Is there a complete gap above band 1 of a tetragonal lattice with space group P4/mmm?

An atom in the infinite continuum has H = −∇² + V with

V = −1.5 cos z + (cos x cos z + cos y cos z).

The coordinates are the phases bᵢ·r of the cell's reciprocal basis, so ∇² = ∂x² + ∂y² + 1.5∂z², with energies in units of ħ²b₁²/2m. Reciprocal vectors G = (h, j, l) have integer entries, and |G|² = h² + j² + 1.5l². Bound Δ = min E₂(k) − max E₁(k), over the whole Brillouin zone of the primitive cell.

Bounds are rounded outwards (lower ones down, upper ones up), and squared distances are rounded up. Percentages and bounds on Δ come from the printed numbers, unless marked “before rounding” or “by slope”.

Term by term, V ≥ v = −(1.5×1 + 1×2) = −3.5. Treated as separate oscillators (uncertified), the wells give Δ ≈ 1.4.

well at (in units of π) | per primitive cell | V | curvatures κ | quanta √(2κ) | lowest level
(1, 1, 0) | 1 | −3.50 | 1.00, 1.00, 5.25 | 1.41, 1.41, 3.24 | −0.47
(0, 0, 1) | 1 | −0.50 | 0.750, 1.00, 1.00 | 1.22, 1.41, 1.41 | 1.52

Symmetry and time reversal leave 1/16 of the zone, a polyhedron with corners Γ = (0, 0, 0), X = (1/2, 0, 0), Z = (0, 0, 1/2), M = (1/2, 1/2, 0), R = (1/2, 0, 1/2) and A = (1/2, 1/2, 1/2), where |k|² ≤ 7/8. Plane waves up to a cutoff give upper bounds. On the rest H(k) ≥ d(G) = (|G| − |k|max)² − 3.5. If every d exceeds 0.3, subtracting Σ V|G⟩⟨G|V/(d − 0.3) over them (Schur) gives a lower matrix, whose levels below 0.3 are lower bounds at every k. Where a coarse search puts the edges, the two matrices give:

G² up to | waves | least d | E₁ at A | E₂ at X
4 | 31 | (√5 − 0.935)² − 3.5 ≈ −1.8 | ≤ −0.615, no lower bound | ≤ −0.209, no lower bound
7 | 73 | (√8 − 0.935)² − 3.5 ≈ 0.1 | ≤ −0.780, no lower bound | ≤ −0.256, no lower bound
11.5 | 153 | (√13 − 0.935)² − 3.5 ≈ 3.6 | [−0.857, −0.836] | [−0.2680, −0.2665]
18.5 | 291 | (√19 − 0.935)² − 3.5 ≈ 8.2 | [−0.84427, −0.84410] | [−0.266999, −0.266986]

With 291 waves, the symmetry points and corners show that Δ ≤ −0.266 + 0.845 = 0.579:

k | levels for V = 0 | E₁ | E₂
Γ | 0, 1 (×4) | [−0.974, −0.973] | [0.194, 0.195]
X | 1/4 (×2) | [−0.914, −0.913] | [−0.267, −0.266]
Z | 3/8 (×2) | [−0.955, −0.954] | [0.223, 0.224]
M | 1/2 (×4) | [−0.856, −0.855] | [−0.189, −0.188]
R | 5/8 (×4) | [−0.899, −0.898] | [−0.214, −0.213]
A | 7/8 (×8) | [−0.845, −0.844] | [−0.151, −0.150]

In between, use that H(k) − |k|² is affine in k. Cut the domain into eight cells and freeze the lowest state of each centre. Its energy is at least E₁ and convex in k, so the corners prove E₁ ≤ −0.685:

corners (worst 6 cells) | top Ritz value there
(1/4, 1/4, 1/4), Z, R, A | −0.847, −0.844, −0.822, −0.685
Γ, X, M, (1/4, 1/4, 1/4) | −0.866, −0.838, −0.697, −0.855
Γ, X, R, (1/4, 1/4, 1/4) | −0.842, −0.814, −0.697, −0.879
(1/4, 1/4, 1/4), (1/2, 1/4, 1/4), M, A | −0.843, −0.855, −0.736, −0.716
Γ, Z, R, (1/4, 1/4, 1/4) | −0.806, −0.873, −0.734, −0.880
(1/4, 1/4, 1/4), (1/2, 1/4, 1/4), R, A | −0.838, −0.849, −0.822, −0.736

For E₂, cut the domain afresh, and in each cell add to the lower matrix a large multiple of the projector on the centre's lowest state. That has rank one, so the least eigenvalue μ is still at most E₂. For any point c, μ − |k − c|² is concave in k, so its least value at the corners bounds the whole cell. With rounded entries this gives E₂ ≥ −0.387:

corners (worst 6 cells) | μ there | c | squared distance to c | least difference
Γ, X, R, (1/4, 1/4, 1/4) | 0.120, −0.314, −0.263, −0.082 | (0.5, 0, 0.22) | 0.323, 0.073, 0.118, 0.127 | −0.387
Γ, X, M, (1/4, 1/4, 1/4) | 0.104, −0.315, −0.323, −0.073 | (0.5, 0.26, 0) | 0.318, 0.068, 0.058, 0.157 | −0.383
(1/4, 1/4, 1/4), X, R, (1/2, 1/4, 1/4) | −0.115, −0.274, −0.220, −0.217 | (0.5, 0, 0.21) | 0.128, 0.067, 0.127, 0.065 | −0.347
(1/4, 1/4, 1/4), Z, R, A | −0.073, 0.132, −0.261, −0.285 | (0.5, 0.27, 0.5) | 0.157, 0.323, 0.073, 0.053 | −0.338
(1/4, 1/4, 1/4), X, M, (1/2, 1/4, 1/4) | −0.112, −0.274, −0.266, −0.217 | (0.5, 0.24, 0) | 0.157, 0.058, 0.068, 0.094 | −0.334
Γ, Z, R, (1/4, 1/4, 1/4) | 0.170, 0.199, −0.313, −0.090 | (0.44, 0, 0.44) | 0.484, 0.199, 0.009, 0.153 | −0.322

Conversely, E₁ ≥ −0.84427 at A and E₂ ≤ −0.266986 at X, so Δ ≤ 0.577284. The slack is the distance to that, as a share of its size. Now bisect the worst cell repeatedly, each half keeping its parent's bound if that is better. Here the corner values and distances aren't rounded. For comparison, the last column uses only that √(E + 3.5) has slope at most 1 in k, with at least as many cells.

cells | max E₁ ≤ | min E₂ ≥ | Δ ≥ | slack | time | Δ ≥, by slope
3 + 3 | −0.531 | −0.448 | 0.083 | 86% | 0.2 s | −2.985
8 + 8 | −0.685 | −0.384 | 0.301 | 48% | 0.5 s | −2.192
40 + 40 | −0.818 | −0.281 | 0.537 | 7.0% | 3.1 s | −1.002
200 + 200 | −0.84388 | −0.26700 | 0.57688 | 0.070% | 15 s | −0.232

So 0.57688 ≤ Δ ≤ 0.577284, and the gap is complete. Before rounding, the cutoff's uncertainty in the two levels behind the upper bound makes up 45% of this interval. Discarding the cells whose bounds rule them out puts the maximum within 0.2 of A and the minimum within 0.02 of X, up to symmetry, so the gap is indirect. The oscillator estimate is about 2.4 times the gap.

The same proof at other depths gives:

V scaled by | max E₁ | min E₂ | Δ
0.25 | [0.526, 0.527] | [0.220, 0.221] | [−0.307, −0.305]
0.5 | [0.115, 0.119] | [0.127, 0.128] | [0.008, 0.013]
0.75 | [−0.344, −0.343] | [−0.035, −0.034] | [0.308, 0.310]
1 | [−0.84427, −0.84388] | [−0.26700, −0.266986] | [0.57688, 0.577284]

The gap opens between 0.25 and 0.5 times this depth.